Ground state of 12 particles with the Coulomb repulsion 1/r in a 2D quartic trap

12 identical classical particles move in 2 dimensions, each with the energy U = ρ⁴/4 at distance ρ from the centre. Each of the 66 pairs adds v = 1/r, with r the straight-line distance. Enclose the lowest energy E₀ over all configurations.

Bounds, including the cost of any other n, are rounded outwards (lower ones down, upper ones up). Gaps come from the printed bounds.

The tangent in r² at r = 1.92 gives v ≥ 0.78125 − 0.070643r² (rounded outwards). As Σ_pairs r² ≤ 12 Σρ², each particle is left with U − 0.847716ρ² ≥ −0.71863, and E₀ ≥ 42.93. A regular 12-gon at ρ = 1.38 has the distances 0.714, 1.38, 1.952, 2.39, 2.666, 2.76. Unrounded, they give v = 1.40, 0.725, 0.512, 0.418, 0.375, 0.362, with U = 0.9067, so E₀ ≤ 54.22.

The best of 600 numerical descents (2 mirror lines), with its particles grouped by ρ, and with distances and energies from the unrounded positions:
particles | ρ | azimuths φ (°) | nearest r | ΣU | Σv within
2 | 0.513 | 90 270 | 0.996 | 0.03450 | 0.97554
10 | 1.4 to 1.47 | 0 35 71 109 145 180 215 251 289 325 | 0.85 to 0.9 | 10.54480 | 26.98134
Pairs between rows add 14.36033. The total, verified and rounded up, gives E₀ ≤ 52.8966.

Let K(x, x′) = Σ_m K_m(ρ, ρ′) cos m(φ − φ′). If each K_m is a positive semidefinite form in a few functions of ρ, then Σ_ij K, with i = j included, is a sum of squares. Subtracting it and sharing the one-body terms among the pairs gives E₀ ≥ 66 min [v − 2K(x, x′) + W(x) + W(x′)] with W = [U − K(x, x)]/11. With functions adapted to the trial configuration above, a semidefinite program picks K at sampled positions, and the minimum is then bounded rigorously on small cells, and far out by the growth of U. Its dual, the relaxed optimum, is a pair distribution that no configuration need have. The table gives its (uncertified) particle count and mean ρ in zones cut midway between the rows above. Gaps are relative to 12a|v′(a)| = 13.8, with a = 0.870 the median nearest distance.
functions for m = 0, 1, … | relaxed optimum | lower bound | gap | seconds
3 1 1 1 | 0.34 at 0.6, 11.66 at 1.31 | 49.75 | 23% | 5.6
4 2 2 1 1 | 1.03 at 0.39, 10.97 at 1.39 | 51.32 | 11% | 7.7
5 3 3 2 2 1 1 1 | 1.89 at 0.56, 10.11 at 1.42 | 52.701 | 1.4% | 9.1
6 5 4 4 3 3 2 2 2 1 1 1 | 2.12 at 0.54, 9.88 at 1.44 | 52.8798 | 0.12% | 10
8 7 6 6 5 5 4 4 3 3 3 2 2 2 1 1 | 2.06 at 0.53, 9.94 at 1.43 | 52.8922 | 0.032% | 17

A harmonic costs nothing on a thin ring where its own sum vanishes. On the trial's largest row, the unrounded angles give Σ_ij cos m(φ − φ′) = 0, 0.04, 0, 0.004, 0, 0.01, 0, 0.65, 0, 97.86, 0, 1.56, 0, 0.03 for m = 1 to 14. Most of the best kernel's gap of 0.0044 is lost in passing from sampled positions to whole cells.

The number n of particles with ρ < 0.9375 is 2 in the trial and 2.06 in the best kernel's relaxed optimum. Once n is fixed, pairs with two, one or no particles there can have separate minima. For n = 2 a new kernel gives 1 × 0.7822472 + 20 × 0.7992157 + 45 × 0.8028047 ≥ 52.8927. One more kernel is made for n = 0 to 1 together and one for n = 3 to 12 together (59 s in all), and each n takes the best bound from any kernel, the earlier ones included:
n | E, at least
0 | 53.3042
1 | 53.0485
2 | 52.8927
3 | 52.9702
4 | 53.1476
5 to 12 | 53.3305
Every ground state thus has n = 2, and any other n costs at least 0.073 more. In all, 52.8927 ≤ E₀ ≤ 52.8966, a gap of 0.028% against the tangent's 72%.